Closed-walk bounds for the Kitaev model on the hyperhoneycomb lattice, K = (3, 1)

Spins 1/2, with their three Pauli matrices Γ, sit on the infinite hyperhoneycomb lattice (the three-coordinated net (10,3)-b). Its 3D cell has four sites (A1 to A4), and A2(0,1,0) is A2 shifted by (0,1,0) cells. Each cell's six bonds form two symmetry classes:
class 1, K₁ = 3: A1–A4, A2–A3 (making dimers)
class 2, K₂ = 1: A1–A2, A1–A2(0,1,0), A3–A4(0,0,−1), A3–A4(1,0,−1) (making chains)
A site uses a different Γ for each of its bonds in H = Σ K ΓᵢΓⱼ. Bound the ground-state energy per site, e, without assuming a flux sector.

Bounds are rounded outwards (lower ones down, upper ones up). Gaps come from the printed bounds.

Kitaev's mapping turns H into free Majorana fermions with conserved bond signs uᵢⱼ = −uⱼᵢ = ±1. For the best signs, e = −⟨|ε|⟩/2, averaged over the eigenvalues ε of Mᵢⱼ = iKuᵢⱼ. Row sums show |ε| ≤ 5. The moments μₙ = ⟨εⁿ⟩ count closed walks, and odd loops cancel against their reverses. Let w₁, w₂, w₃, w₄, w₅ be the mean product of iu around these loops, from −1 (π flux) to 1:
w₁: A1–A2–A3–A4(1,0,−1)–A3(1,0,0)–A2(1,0,0)–A1(1,0,0)–A4(1,0,0)–A3(0,0,1)–A4, four decagons a cell
w₂: A1–A2–A3–A4(1,0,−1)–A3(1,0,0)–A2(1,0,0)–A1(1,0,0)–A2(1,1,0)–A3(1,1,0)–A4(1,1,−1)–A3(0,1,0)–A2(0,1,0), two dodecagons a cell
w₃: A1–A2–A3–A4(1,0,−1)–A1(1,0,−1)–A2(1,1,−1)–A1(1,1,−1)–A4(1,1,−1)–A3(1,1,0)–A2(1,1,0)–A1(1,0,0)–A4(1,0,0)–A3(0,0,1)–A4, four 14-site loops a cell
w₄: A1–A2–A3–A4(1,0,−1)–A3(1,0,0)–A4(2,0,−1)–A3(2,0,0)–A2(2,0,0)–A1(2,0,0)–A4(2,0,0)–A3(1,0,1)–A4(1,0,0)–A3(0,0,1)–A4, four 14-site loops a cell
w₅: A1–A2–A3–A4(1,0,−1)–A3(1,0,0)–A2(1,0,0)–A1(1,0,0)–A2(1,1,0)–A1(1,1,0)–A4(1,1,0)–A3(0,1,1)–A4(0,1,0)–A1(0,1,0)–A2(0,1,0), four 14-site loops a cell
With ΣK² = 11 at A1,
  μ₂ = 11
  μ₄ = 159
  μ₆ = 2639
  μ₈ = 47167
  μ₁₀ = 881631 + 1620w₁
  μ₁₂ = 16980927 + 132192w₁ + 972w₂
  μ₁₄ = 334204959 + 6504624w₁ + 99792w₂ + 20412w₃ + 2268w₄ + 2268w₅

Cauchy–Schwarz gives e ≥ −√μ₂/2 ≥ −1.6584. An even polynomial that touches t = |ε| from above at 2 and 4 uses more:
  2816 + 1200t² − 48t⁴ + t⁶ − 3456t = (t − 2)²(t − 4)²(44 + 12t + t²) ≥ 0.
Averaging gives 3456⟨|ε|⟩ ≤ 11023 for any flux. So e ≥ −11023/6912 > −1.5948.

For a trial sector, take u = 1 along each bond as listed, but −1 on A1–A2, repeated in every cell. Then w₁ = 1, w₂ = 1, w₃ = 1, w₄ = 1 and w₅ = 1, and this sector has μ₄ = 159 and μ₆ = 2639. Hölder's inequality gives e ≤ −√(μ₂³/μ₄)/2 ≤ −1.4466, and polynomials under |ε| of degree 8, 12, 16, 20 and 32 give −1.5544, −1.5761, −1.5811, −1.5829 and −1.5839. An uncertified band sum is −1.5841.

Any even polynomial above |ε| on [0, 5] bounds e from below once every loop is given its worst flux. A linear program picks one of each degree, and Sturm's theorem checks it. The last two columns describe the uncertified optimum, and like the gap they use the loop relations.
degree | loop types | e ≥ | with loop relations | relative gap to −1.5839 | touches at t | w₁, w₂, w₃, w₄
2 | 0 | −1.6584 | −1.6584 | 4.7% | 3.3 | –
4 | 0 | −1.6116 | −1.6116 | 1.7% | 2.9, 5.0 | –
6 | 0 | −1.5908 | −1.5908 | 0.44% | 2.3, 4.2 | –
8 | 0 | −1.5874 | −1.5874 | 0.22% | 2.2, 4.0, 5.0 | –
10 | 1 | −1.5856 | −1.5856 | 0.11% | 2.0, 3.6, 4.5 | 1
12 | 2 | −1.5850 | −1.5850 | 0.069% | 1.9, 3.2, 4.3, 5.0 | 1, 1
14 | 5 | −1.5845 | −1.5845 | 0.038% | 1.8, 2.8, 4.0, 4.7 | 1, 1, 1, 1
16 | 7 | −1.5844 | −1.5843 | 0.025% | 1.7, 2.6, 3.9, 4.5, 5.0 | 1, 1, 1, 1
18 | 18 | −1.5842 | −1.5842 | 0.019% | 1.6, 2.5, 3.6, 4.3, 4.8 | 1, 1, 1, 1
20 | 35 | −1.5842 | −1.5842 | 0.019% | 1.5, 2.4, 3.4, 4.1, 4.7, 5.0 | 1, 1, 1, 1
The 976 loop relations at degree 20 are among the linear inequalities that follow when two loops' signs fix that of a third.

The best lower bound is the table's entry for degree 18, from a separate polynomial that isn't printed. So −1.5842 ≤ e ≤ −1.5839.